Casimir bounds for a Heisenberg magnet on a graph of seven sites and 13 bonds

Site i has spin sᵢ and spin vector Sᵢ (ħ = 1). Enclose the lowest eigenvalue E₀ of
  (a) H = 4S₁·S₂ + S₁·S₃ + S₁·S₄ + S₁·S₅ + 4S₂·S₆ + 4S₂·S₇ + S₃·S₄ + 2S₃·S₅ + S₃·S₇ + 2S₄·S₅ + S₄·S₇ + 4S₅·S₆ + S₅·S₇, with all spins 3/2
  (b) H = S₁·S₂ + S₁·S₃ + S₁·S₄ + 2S₁·S₅ + 2S₂·S₆ + S₂·S₇ + S₃·S₄ + S₃·S₅ + S₃·S₇ + S₄·S₅ + S₄·S₇ + S₅·S₆ + 2S₅·S₇, with all spins 1

(a) Giving each term its own lowest eigenvalue, E₀ ≥ −405/4. Larger blocks can do better, and the addition of angular momenta solves some of them.

If the spins of two groups of sites add up to p ≥ q, the scalar product of their spin vectors is at least −q(p + 1). Allowing stars (a site with some of its neighbours), write H as the sum of the left sides in
  2S₅·S₆ ≥ −2·(3/2)·(5/2) = −15/2
  (1/2)S₁·(S₂ + S₃ + S₄) ≥ −(1/2)·(3/2)·(11/2) = −33/8
  (7/2)S₂·(S₁ + S₆ + S₇) ≥ −(7/2)·(3/2)·(11/2) = −231/8
  (1/2)S₃·(S₁ + S₄ + S₅ + S₇) ≥ −(1/2)·(3/2)·7 = −21/4
  (1/2)S₄·(S₁ + S₃ + S₅ + S₇) ≥ −21/4
  (1/2)S₅·(S₃ + S₄ + S₆) ≥ −33/8
  S₅·(S₁ + S₃ + S₄ + S₆ + S₇) ≥ −(3/2)·(17/2) = −51/4
  (1/2)S₆·(S₂ + S₅) ≥ −(1/2)·(3/2)·4 = −3
  (1/2)S₇·(S₂ + S₃ + S₄) ≥ −33/8
The shared terms add up: 2 + 1/2 + 1 + 1/2 = 4 for S₅·S₆; 1/2 + 7/2 = 4 for S₁·S₂; 1/2 + 1/2 = 1 for S₁·S₃, S₁·S₄, S₃·S₄, S₃·S₇, S₄·S₇; 7/2 + 1/2 = 4 for S₂·S₆, S₂·S₇; 1/2 + 1/2 + 1 = 2 for S₃·S₅, S₄·S₅. So E₀ ≥ −75.

Over all pairs of a group with total spin S, Σ Sᵢ·Sⱼ = [S(S+1) − Σ sᵢ(sᵢ+1)]/2. Allowing fully connected groups, write H as the sum of the left sides in
  −S₃·S₄ ≥ −9/4
  4S₅·S₆ ≥ −4·(3/2)·(5/2) = −15
  4S₂·(S₁ + S₆ + S₇) ≥ −4·(3/2)·(11/2) = −33
  S₁·S₃ + S₁·S₄ + S₁·S₅ + S₃·S₄ + S₃·S₅ + S₄·S₅ ≥ (0 − 4·(15/4))/2 = −15/2
  S₃·S₄ + S₃·S₅ + S₃·S₇ + S₄·S₅ + S₄·S₇ + S₅·S₇ ≥ −15/2
Here −1 + 1 + 1 = 1 for S₃·S₄; 1 + 1 = 2 for S₃·S₅, S₄·S₅. So E₀ ≥ −261/4 = −65.25. Allowing bipartite blocks (two groups with every bond between them) gains nothing.

For an upper bound, take the state with
  S₂ + S₅ (spin 3) and S₁ + S₆ + S₇ (spin 9/2) coupled to spin 3/2 up, with scalar product −33/2 and ⟨S₁ᶻ⟩ = ⟨S₆ᶻ⟩ = ⟨S₇ᶻ⟩ = 11/10, ⟨S₂ᶻ⟩ = ⟨S₅ᶻ⟩ = −9/10
  the singlet S₃·S₄ = −15/4
In a group of sites at its largest spin p, Sᵢ acts as sᵢ/p times the group's spin, and an inner bond gives sᵢsⱼ. The moments follow from a rule: if spins p and q are coupled to total spin S with Sᶻ = S, the first has the mean z component [S(S+1) + p(p+1) − q(q+1)]/(2S + 2). A bond between separate factors of the state gives ⟨Sᵢᶻ⟩⟨Sⱼᶻ⟩. This gives ⟨H⟩ = 4·(−11/4) − 11/4 + 4·(−11/4) + 4·(−11/4) − 15/4 + 4·(−11/4) − 11/4 = −213/4 = −53.25.

Hence −65.25 ≤ E₀ ≤ −53.25, a gap of 23% of the trial energy's depth below the spectrum's mean (at 0). Numerically (uncertified) E₀ ≈ −54.4458, so the lower bound has 90% of the slack.

(b) Term by term, E₀ ≥ −32.

Allowing stars, write H as the sum of the left sides in
  (3/2)S₂·S₆ ≥ −(3/2)·1·2 = −3
  (1/2)S₁·(S₂ + S₃ + S₄ + S₅) ≥ −(1/2)·1·5 = −5/2
  (1/2)S₂·(S₁ + S₆ + S₇) ≥ −(1/2)·1·4 = −2
  (1/2)S₃·(S₁ + S₄ + S₇) ≥ −2
  (1/2)S₄·(S₁ + S₃ + S₇) ≥ −2
  (1/2)S₅·(S₁ + S₇) ≥ −(1/2)·1·3 = −3/2
  S₅·(S₁ + S₃ + S₄ + S₆ + S₇) ≥ −1·6 = −6
  (1/2)S₇·(S₂ + S₃ + S₄ + S₅) ≥ −5/2
Here 3/2 + 1/2 = 2 for S₂·S₆; 1/2 + 1/2 = 1 for S₁·S₂, S₁·S₃, S₁·S₄, S₂·S₇, S₃·S₄, S₃·S₇, S₄·S₇; 1/2 + 1/2 + 1 = 2 for S₁·S₅; 1/2 + 1 + 1/2 = 2 for S₅·S₇. So E₀ ≥ −43/2 = −21.5.

Allowing fully connected groups, write H as the sum of the left sides in
  (3/2)S₂·S₆ ≥ −3
  (1/2)S₁·(S₂ + S₃ + S₄ + S₅) ≥ −5/2
  (1/2)S₂·(S₁ + S₆ + S₇) ≥ −2
  S₅·(S₁ + S₆ + S₇) ≥ −1·4 = −4
  (1/2)S₇·(S₂ + S₃ + S₄ + S₅) ≥ −5/2
  (1/2)[S₁·S₃ + S₁·S₄ + S₁·S₅ + S₃·S₄ + S₃·S₅ + S₄·S₅] ≥ (1/2)(0 − 4·2)/2 = −2
  (1/2)[S₃·S₄ + S₃·S₅ + S₃·S₇ + S₄·S₅ + S₄·S₇ + S₅·S₇] ≥ −2
Here 3/2 + 1/2 = 2 for S₂·S₆; 1/2 + 1/2 = 1 for S₁·S₂, S₁·S₃, S₁·S₄, S₂·S₇, S₃·S₇, S₄·S₇, S₃·S₄, S₃·S₅, S₄·S₅; 1/2 + 1 + 1/2 = 2 for S₁·S₅; 1 + 1/2 + 1/2 = 2 for S₅·S₇. So E₀ ≥ −18. Allowing bipartite blocks gains nothing.

For an upper bound, take the state with
  S₂ + S₅ (spin 2) and S₁ + S₆ + S₇ (spin 3) coupled to spin 1 up, with scalar product −8 and ⟨S₁ᶻ⟩ = ⟨S₆ᶻ⟩ = ⟨S₇ᶻ⟩ = 2/3, ⟨S₂ᶻ⟩ = ⟨S₅ᶻ⟩ = −1/2
  the singlet S₃·S₄ = −2
This gives ⟨H⟩ = −4/3 + 2·(−4/3) + 2·(−4/3) − 4/3 − 2 − 4/3 + 2·(−4/3) = −14.

Hence −18 ≤ E₀ ≤ −14, a gap of 29% of the trial energy's depth below the spectrum's mean (at 0). Numerically E₀ ≈ −15.0497, so the lower bound has 74% of the slack.